Sums of squares for a spin-½ chain with XIZ, ZIX and YXY terms

Each site n ∈ ℤ has a spin ½, with Pauli matrices Xₙ, Yₙ, Zₙ, and

H = Σₙ [XₙZₙ₊₂ + ZₙXₙ₊₂ + 2 YₙXₙ₊₁Yₙ₊₂].

Bound the ground-state energy per site, e, by writing H as a constant plus squares.

Bounds are rounded outwards (lower ones down, upper ones up), but values after ≈ are rounded to the nearest. Gaps come from the printed numbers.

Term by term, e ≥ −4. Anticommuting terms do better, with a term shared among its translates where that helps: (0.5X₁Z₃ + 0.5X₃Z₅)² = 0.5 and (Z₁X₃ + 2Y₃X₄Y₅)² = 5, so e ≥ −√0.5 − √5 ≥ −2.944.

A square A†A has a nonnegative mean, and a Pauli string's lies in [−1, 1]. Write ≃ for equality once summed over translates.
A = 3 + X₃Z₅ + Z₃X₅ + 2Y₁X₂Y₃ has A†A = 15 + 6X₃Z₅ + 2Y₃Y₅ + 6Z₃X₅ + 12Y₁X₂Y₃ ≃ 15 + 6X₁Z₃ + 2Y₁Y₃ + 6Z₁X₃ + 12Y₁X₂Y₃.
The summand of H is then ≃ (1/6) A†A − 5/2 − (1/3) Y₁Y₃, so e ≥ −5/2 − 1/3 = −17/6 ≈ −2.8333.

A better choice:
B = 10 − Y₁Y₃ + 4X₃Z₅ + 3Z₃X₅ + 7Y₁X₂Y₃ has B†B = 175 − 14X₂ − 20Y₁Y₃ + 80X₃Z₅ + 24Y₃Y₅ + 60Z₃X₅ + 140Y₁X₂Y₃ ≃ 175 − 14X₁ + 80X₁Z₃ + 4Y₁Y₃ + 60Z₁X₃ + 140Y₁X₂Y₃.
C = 10 + 4X₃ − Y₁Y₃ + 5Z₃X₅ + 7Y₁X₂Y₃ has C†C = 191 − 14X₂ + 80X₃ − 20Y₁Y₃ + 100Z₃X₅ + 140Y₁X₂Y₃ ≃ 191 + 66X₁ − 20Y₁Y₃ + 100Z₁X₃ + 140Y₁X₂Y₃.
The summand of H is then ≃ (1/84) B†B + (1/420) C†C − 533/210 + (1/105) X₁ + (1/21) X₁Z₃ + (1/21) Z₁X₃, so e ≥ −533/210 − 1/105 − 1/21 − 1/21 = −37/14 ≈ −2.6429.

Matrix-product states of bond dimension χ give e ≤ −1.582 (χ = 2), −2.060 (χ = 4), −2.127 (χ = 8), −2.176 (χ = 16) and −2.181 (χ = 32). From its unrounded means, the best has ⟨B†B⟩ = 24 and ⟨C†C⟩ = 38.6. With their weights these contribute 0.286 + 0.092 = 0.378 to its excess of about 0.462 over −37/14, and the leftover strings the rest. The best product state found has −1.299, which puts the correlation energy at about 0.882. Gaps to −2.181 below are fractions of that.

A semidefinite program finds the best squares built from all strings, of limited length, in a window of sites, with leftover terms of H bounded by their size:

most factors | most sites spanned | window | strings | e ≥ | gap | time
1 | 1 | 4 | 13 | −4 | 206% | 0.01 s
1 | 1 | 12 | 37 | −4 | 206% | 0.02 s
2 | 2 | 4 | 40 | −2.829 | 73% | 0.02 s
2 | 2 | 10 | 112 | −2.829 | 73% | 0.2 s
2 | 3 | 6 | 100 | −2.484 | 34% | 0.2 s
3 | 3 | 4 | 112 | −2.829 | 73% | 0.1 s
3 | 3 | 6 | 208 | −2.361 | 20% | 2 s
2 | 3 | 10 | 184 | −2.442 | 30% | 2 s

So −2.361 ≤ e ≤ −2.181. The lower bound comes from the row (3, 3, 6), by a separate certificate that is not printed. The row (2, 3, 6) falls from −2.484 to −2.556 when the squares may not use Yₙ anywhere, −2.554 without ZₙZₙ₊₂, −2.553 without XₙXₙ₊₂, −2.499 without YₙXₙ₊₁, −2.499 without XₙYₙ₊₁, −2.495 without XₙXₙ₊₁, −2.492 without Xₙ and −2.491 without YₙYₙ₊₂. Other strings, which it uses no more than these, were not tested.

uncertified mean | best row's optimum | trial state
XₙZₙ₊₂ | −0.375 | −0.206
ZₙXₙ₊₂ | −0.375 | −0.206
YₙXₙ₊₁Yₙ₊₂ | −0.805 | −0.885
Xₙ | −0.180 | −0.092
YₙYₙ₊₂ | 0.186 | 0.094